An SU(N) antiferromagnet on a graph of seven sites and ten bonds

Each site has one of N colours A, B, …, and Pᵢⱼ swaps two sites. Enclose the lowest eigenvalue E₀ of
  (a) H = 4P₁₂ + 4P₁₃ + 2P₂₃ + 2P₃₄ + 2P₃₅ + P₃₆ + 4P₄₆ + 2P₄₇ + 4P₅₆ + 2P₅₇, with N = 3
  (b) H = 2P₁₂ + 4P₁₃ + 4P₂₃ + 2P₃₄ + 2P₃₅ + 2P₃₆ + P₄₆ + 4P₄₇ + P₅₆ + 4P₅₇, with N = 3
  (c) H = P₁₂ + 2P₁₃ + 2P₂₃ + 3P₃₄ + 3P₃₅ + P₃₆ + 3P₄₆ + P₄₇ + 2P₅₆ + 2P₅₇, with N = 4
  (d) H = 2P₁₂ + P₁₃ + 2P₂₃ + P₃₄ + P₃₅ + 2P₃₆ + 2P₄₆ + P₄₇ + 2P₅₆ + 2P₅₇, with N = 4

Bounds are rounded outwards (lower ones down, upper ones up). Percentages come from the rounded numbers as printed.

(a) Each swap is ±1, so E₀ ≥ −27. A group of sites is classified by Young diagrams of at most N rows, written by their row lengths. The sum of the swaps of a new site with the group equals the content of the new box, its column minus its row (Jucys and Murphy). Too few colours forbid the lowest contents. The swaps of two new sites with a group add up to their two contents minus their own swap, which must be 1 if their boxes share a row and −1 if they share a column. Split H into the left sides of
  P₃₄ + P₃₅ + P₄₆ + P₅₆ ≥ −2: adding 3 and 6 to {4, 5} gives at least 1 − 2 − 1 from (1, 1), −1 + 0 − 1 from (2)
  P₁₃ + P₂₃ + P₃₄ ≥ −2: site 3's box has content at least 1 − N = −2
  P₁₃ + P₂₃ + P₃₅ ≥ −2: site 3's box has content at least −2
  2(P₄₆ + P₄₇ + P₅₆ + P₅₇) ≥ −4: adding 4 and 5 to {6, 7} gives at least 1 − 2 − 1 from (1, 1), −1 + 0 − 1 from (2)
  P₃₆ + P₄₆ + P₅₆ ≥ −2: site 6's box has content at least −2
  4P₁₂ + 2P₁₃ ≥ −6
The shared terms add up: 2 + 1 + 1 = 4 for P₁₃; 1 + 1 = 2 for P₃₄, P₃₅, P₂₃; 1 + 2 + 1 = 4 for P₄₆, P₅₆. So E₀ ≥ −18.

For an upper bound, take the antisymmetric states of colours ABC on sites 1, 2 and 3; ABC on sites 4, 5 and 6; A on site 7. A swap is −1 within a group, and between groups its mean is the chance that the two colours agree. So ⟨H⟩ = 4·(−1) + 4·(−1) + 2·(−1) + 2·(1/3) + 2·(1/3) + 1/3 + 4·(−1) + 2·(1/3) + 4·(−1) + 2·(1/3) = −15.

Hence −18 ≤ E₀ ≤ −15, a gap of 13% of the trial energy's depth below the spectrum's mean (at 9). Numerically (uncertified) E₀ ≈ −15.5230, so the lower bound has 83% of the slack.

(b) Each swap is ±1, so E₀ ≥ −26. Split H into the left sides of
  P₃₄ + P₃₅ + P₄₇ + P₅₇ ≥ −2: adding 3 and 7 to {4, 5} gives at least 1 − 2 − 1 from (1, 1), −1 + 0 − 1 from (2)
  P₁₃ + P₂₃ + P₃₄ ≥ −2: site 3's box has content at least −2
  P₁₃ + P₂₃ + P₃₅ ≥ −2: site 3's box has content at least −2
  2(P₁₃ + P₂₃ + P₃₆) ≥ −4: site 3's box has content at least −2
  P₄₆ + P₄₇ + P₅₆ + P₅₇ ≥ −2: adding 4 and 5 to {6, 7} gives at least 1 − 2 − 1 from (1, 1), −1 + 0 − 1 from (2)
  2P₁₂ + 2P₄₇ + 2P₅₇ ≥ −6
Here 2 + 1 + 1 = 4 for P₄₇, P₅₇; 1 + 1 = 2 for P₃₄, P₃₅; 1 + 1 + 2 = 4 for P₁₃, P₂₃. So E₀ ≥ −18.

For an upper bound, take the antisymmetric states of colours ABC on sites 1, 2 and 3; ABC on sites 4, 5 and 7; C on site 6. So ⟨H⟩ = 2·(−1) + 4·(−1) + 4·(−1) + 2·(1/3) + 2·(1/3) + 2·(1/3) + 1/3 + 4·(−1) + 1/3 + 4·(−1) = −46/3 ≤ −15.3333.

Hence −18 ≤ E₀ ≤ −15.3333, a gap of 11% of the trial energy's depth below the spectrum's mean (at 26/3). Numerically E₀ ≈ −15.8820, so the lower bound has 79% of the slack.

(c) Each swap is ±1, so E₀ ≥ −20. Split H into the left sides of
  P₁₃ + P₂₃ + P₃₄ + P₃₅ ≥ −3: site 3's box has content at least −3
  P₁₃ + P₂₃ + P₃₄ + P₃₅ + P₃₆ ≥ −3: site 3's box has content at least −3
  P₃₄ + P₄₆ + P₄₇ + P₃₅ + P₅₆ + P₅₇ ≥ −4: adding 4 and 5 to {3, 6, 7} gives at least 1 − 3 − 1 from (1, 1, 1), −2 − 3 + 1 from (2, 1), −1 + 0 − 1 from (3)
  P₁₂ + 2P₄₆ + P₅₆ + P₅₇ ≥ −5
Here 2 + 1 = 3 for P₄₆; 1 + 1 = 2 for P₅₆, P₅₇, P₁₃, P₂₃; 1 + 1 + 1 = 3 for P₃₄, P₃₅. So E₀ ≥ −15.

For an upper bound, take the antisymmetric states of colours ACD on sites 1, 2 and 7; ABCD on sites 3, 4, 5 and 6. So ⟨H⟩ = −1 + 2·(1/4) + 2·(1/4) + 3·(−1) + 3·(−1) − 1 + 3·(−1) + 1/4 + 2·(−1) + 2·(1/4) = −45/4 = −11.25.

Hence −15 ≤ E₀ ≤ −11.25, a gap of 23% of the trial energy's depth below the spectrum's mean (at 5).

(d) Each swap is ±1, so E₀ ≥ −16. Split H into the left sides of
  (1/2)(P₁₃ + P₂₃ + P₃₄ + P₃₆) ≥ −3/2: site 3's box has content at least −3
  (1/2)(P₁₃ + P₂₃ + P₃₅ + P₃₆) ≥ −3/2: site 3's box has content at least −3
  (1/2)(P₄₆ + P₄₇ + P₅₆ + P₅₇) ≥ −2: adding 4 and 5 to {6, 7} gives at least −2 − 3 + 1 from (1, 1), −1 + 0 − 1 from (2)
  (1/2)(P₃₄ + P₄₆ + P₄₇ + P₃₅ + P₅₆ + P₅₇) ≥ −2: adding 4 and 5 to {3, 6, 7} gives at least 1 − 3 − 1 from (1, 1, 1), −2 − 3 + 1 from (2, 1), −1 + 0 − 1 from (3)
  2P₁₂ + P₂₃ + P₃₆ + P₄₆ + P₅₆ + P₅₇ ≥ −7
Here 1 + 1/2 + 1/2 = 2 for P₂₃, P₃₆, P₄₆, P₅₆, P₅₇; 1/2 + 1/2 = 1 for P₁₃, P₃₄, P₃₅, P₄₇. So E₀ ≥ −14.

For an upper bound, take the antisymmetric states of colours ABC on sites 1, 2 and 3; ABCD on sites 4, 5, 6 and 7. So ⟨H⟩ = 2·(−1) − 1 + 2·(−1) + 1/4 + 1/4 + 2·(1/4) + 2·(−1) − 1 + 2·(−1) + 2·(−1) = −11.

Hence −14 ≤ E₀ ≤ −11, a gap of 20% of the trial energy's depth below the spectrum's mean (at 4).